Ising model on the rectangular lattice, with J₁, J₂, W₁, W₂ and h

The infinite rectangular lattice consists of the integer points (x, y), with metric R² = x² + 2y². Each site has a spin σ = ±1, and H = Σ J σᵢσⱼ + Σ W σᵢσⱼσₖ − Σ h σᵢ, counting each pair once, with couplings labelled by symmetry class. W₁ acts on every image of the right triangle (0,0), (1,0), (0,1) (4 per site). W₂ acts on every image of the straight row (0,0), (1,0), (2,0) (1 per site).

class | R² | example | pairs per site
1 | 1 | (0,0) to (1,0) | 1
2 | 2 | (0,0) to (0,1) | 1

Bound the ground-state energy per site, E₀, for (J₁, J₂, W₁, W₂, h) = (3, −1, 1, 1, 8), (3, 1, 1, −1, 4), (4, 1, −1, −1, 3), (3, 1, 1, 1, 2) and (20, −21, 4, 8, 36).

With spatial averages M = ⟨σ⟩, C = ⟨σᵢσⱼ⟩ and T = ⟨σᵢσⱼσₖ⟩, the energy per site is E = J₁C₁ + J₂C₂ + 4W₁T₁ + W₂T₂ − hM. An inequality that holds in every state of a small cluster can be averaged over all the cluster's symmetry images. That makes it a linear constraint on these moments in any configuration, periodic or not. Below, a, b, c, … are the values on a cluster's sites, in order, and brackets give the classes of their pairs. Each step adds a constraint that the last optimum violates, and minimizes E again. The steps were picked from a wider search, with the final certificate known.

For (3, −1, 1, 1, 8), E = −8M + 3C₁ − C₂ + 4T₁ + T₂. Term by term, E ≥ −17 at the moments (M, C₁, C₂, T₁, T₂) = (1, −1, 1, −1, −1).
On the pair a (0,0), b (1,0) [in class 1], L₁ = ⟨(1−a)(1−b)⟩ = 1 − 2M + C₁ ≥ 0. It was −2 at the last optimum; now linear programming gives E ≥ −11 at (1, 1, 1, −1, −1).
On the right triangle a (0,0), b (1,0), c (0,1) [ac in class 2; abc in T₁], ⟨(1−a)(1−b)(1+c) + (1+a)(1−b)(1−c)⟩ = 2 − 2M − 2C₂ + 2T₁, so L₂ = 1 − M − C₂ + T₁ ≥ 0. It was −2; now E ≥ −9 at (1, 1, −1, −1, −1).
On (0,0), (0,1) [in class 2], L₃ = ⟨(1−a)(1−b)⟩ = 1 − 2M + C₂ ≥ 0. It was −2; now E ≥ −25/3 at (1/3, −1/3, −1/3, −1, −1).
On the rectangle a (0,0), b (1,0), c (0,1), d (1,1), add these lines, whose means follow the arrows:
  ab + cd → 2C₁
  abc + abd + acd + bcd → 4T₁
Over 2⁴ states the least sum is −2, so L₄ = 1 + C₁ + 2T₁ ≥ 0. It was −4/3; now E ≥ −7 at (1/2, 0, 0, −1/2, −1).
On (0,0), (1,0), (2,0), add:
  −(a + c) → −2M
  −(ab + bc) → −2C₁
  2abc → 2T₂
Over 2³ states the least sum is −2, so L₅ = 1 − M − C₁ + T₂ ≥ 0. It was −1/2; now E ≥ −13/2 at (1/2, 0, 0, −1/2, −1/2).
The certificate is E + 13/2 = (21/8)L₁ + (5/4)L₂ + (1/4)L₃ + (11/8)L₄ + L₅, in which no term is negative. From above, a search of periodic cells suggests σ = −1 only where x + 2y ≡ 0 mod 4 (4-site cell). Per cell 2 of 4 and 2 of 4 pairs are antiparallel, which matches the optimum, so E₀ = −13/2.
Relative to the ordering energy (a uniformly random configuration’s energy minus this one’s), 13/2, the gap went 162%, 69%, 38%, 28%, 7.7%, 0, and dropping one constraint reopens it to 49% (L₁), 38% (L₂), 7.7% (L₃), 28% (L₄) or 7.7% (L₅). For general couplings the multipliers are (6J₁ − 2J₂ − 12W₁ + 5W₂ + h)/8 on L₁, (4W₁ + h − 2J₁ − 2J₂ − 3W₂)/4 on L₂, (2J₂ + 4W₁ + h − 2J₁ − 3W₂)/4 on L₃, (2J₁ + 2J₂ + 12W₁ + 3W₂ − h)/8 on L₄ and W₂ on L₅. Varying h alone, the proof holds for 7 ≤ h ≤ 19. Above 19 the structure is beaten by σ = +1 everywhere, with moments (1, 1, 1, 1, 1).

For (3, 1, 1, −1, 4), E = −4M + 3C₁ + C₂ + 4T₁ − T₂. With L₁ to L₅, E ≥ −5 at (1/2, 0, 0, −1/2, 1).
On the sites of L₅, add:
  −(a + c) → −2M
  ab + bc → 2C₁
  −2abc → −2T₂
Over 2³ states the least sum is −2, so L₆ = 1 − M + C₁ − T₂ ≥ 0. It was −1/2; now E ≥ −9/2 at (1/2, 0, 0, −1/2, 1/2).
The certificate is E + 9/2 = (1/8)L₁ + (1/4)L₂ + (5/4)L₃ + (15/8)L₄ + L₆. Take σ = −1 only where 2x + y ≡ 0 mod 4 (4-site cell). Per cell 2 of 4 and 2 of 4 pairs are antiparallel, which matches the optimum, so E₀ = −9/2.
Relative to the ordering energy, 9/2, the gap went 11%, 0, and dropping one constraint reopens it to 3.7% (L₁), 11% (L₂), 56% (L₃), 78% (L₄) or 11% (L₆). As T₂ = 1/2 + (7/8)L₁ − (1/4)L₂ − (1/4)L₃ + (1/8)L₄ − L₆, any configuration within ε of E₀ has 1/2 − ε ≤ T₂ ≤ 1/2 + 7ε.

For (4, 1, −1, −1, 3), E = −3M + 4C₁ + C₂ − 4T₁ − T₂. With L₁ to L₆, E ≥ −9 at (0, −1, −1, 1, 0).
On (0,0), (1,0), (0,1) [ab in class 1; abc in T₁], ⟨(1−a)(1−b)(1−c) + (1+a)(1+b)(1−c)⟩ = 2 − 2M + 2C₁ − 2T₁, so L₇ = 1 − M + C₁ − T₁ ≥ 0. It was −1; now E ≥ −7 at (−1, −1, −1, 1, 1).
On the sites of L₁, L₈ = ⟨(1+a)(1+b)⟩ = 1 + 2M + C₁ ≥ 0. It was −2; now E ≥ −19/3 at (−1/3, −1/3, −1, 1, 1).
On the sites of L₂, ⟨(1−a)(1−b)(1−c) + (1+a)(1−b)(1+c)⟩ = 2 − 2M + 2C₂ − 2T₁, so L₉ = 1 − M + C₂ − T₁ ≥ 0. It was −2/3; now E ≥ −17/3 at (−1/3, −1/3, −1/3, 1, 1).
On the sites of L₄, add:
  ab + cd → 2C₁
  −(abc + abd + acd + bcd) → −4T₁
Over 2⁴ states the least sum is −2, so L₁₀ = 1 + C₁ − 2T₁ ≥ 0. It was −4/3; now E ≥ −5 at (0, −1, −1, 0, 0).
The certificate is E + 5 = L₁ + L₆ + 2L₁₀ + (1 + C₂). Take σ = −1 only where x + y ≡ 0 mod 2 (2-site cell). Per cell 2 of 2 and 2 of 2 pairs are antiparallel, which matches the optimum, so E₀ = −5.
Relative to the ordering energy, 5, the gap went 80%, 40%, 27%, 13%, 0, and dropping one constraint reopens it to 20% (L₆) or 13% (L₁₀). Dropping just L₁ costs nothing. The simpler choice of σ = +1 everywhere has moments (1, 1, 1, 1, 1), so the certificate's nonzero term is 1 + C₂ = 2, and it lies 2 above the lower bound.

For (3, 1, 1, 1, 2), E = −2M + 3C₁ + C₂ + 4T₁ + T₂. With L₁ to L₁₀, E ≥ −5 at (0, −1, −1, 0, −1).
On the sites of L₅, add:
  a + c → 2M
  ab + bc → 2C₁
  2abc → 2T₂
Over 2³ states the least sum is −2, so L₁₁ = 1 + M + C₁ + T₂ ≥ 0. It was −1; now E ≥ −13/3 at (1/3, −1/3, −1/3, −1/3, −1).
The certificate is E + 13/3 = (1/3)L₁ + L₃ + 2L₄ + (2/3)L₁₁ + (1/3)(1 + T₂). Take σ = −1 only where x − y ≡ 0 mod 3 (3-site cell). Per cell 2 of 3 and 2 of 3 pairs are antiparallel, which matches the optimum, so E₀ = −13/3.
Relative to the ordering energy, 13/3, the gap went 15%, 0, and dropping one constraint reopens it to 6.2% (L₁), 15% (L₃), 85% (L₄) or 15% (L₁₁). For general couplings the multipliers are (J₁ − 2J₂ − 2W₁ + h)/3 on L₁, J₂ on L₃, 2W₁ on L₄, (2J₁ + 2J₂ − 4W₁ − h)/3 on L₁₁ and (4W₁ + 3W₂ + h − 2J₁ − 2J₂)/3 on (1 + T₂). Varying h alone, the proof holds for 1 ≤ h ≤ 4. Below 1 the structure is beaten by σ = −1 only where x + y ≡ 0 mod 2 (2-site cell), with moments (0, −1, −1, 0, 0).

For (20, −21, 4, 8, 36), E = −36M + 20C₁ − 21C₂ + 16T₁ + 8T₂. With L₁ to L₁₁, E ≥ −127/3 at (1/3, −1/3, 1, 1/3, −1).
The certificate is E + 127/3 = (40/3)L₁ + 16L₂ + (20/3)L₁₁ + 5(1 − C₂) + (4/3)(1 + T₂). Take σ = −1 only where x ≡ 0 mod 3 (3-site cell). Per cell 2 of 3 and 0 of 3 pairs are antiparallel, which matches the optimum, so E₀ = −127/3.
Relative to the ordering energy, 127/3, dropping one constraint reopens the gap to 16% (L₁), 25% (L₂) or 16% (L₁₁). As T₁ = 1/3 − (1/3)L₁ + L₂ + (1/3)L₁₁ − (1 − C₂) − (1/3)(1 + T₂), any configuration within ε of E₀ has 1/3 − (1/4)ε ≤ T₁ ≤ 1/3 + (1/16)ε.

The searches whose results were kept took 0.5 s.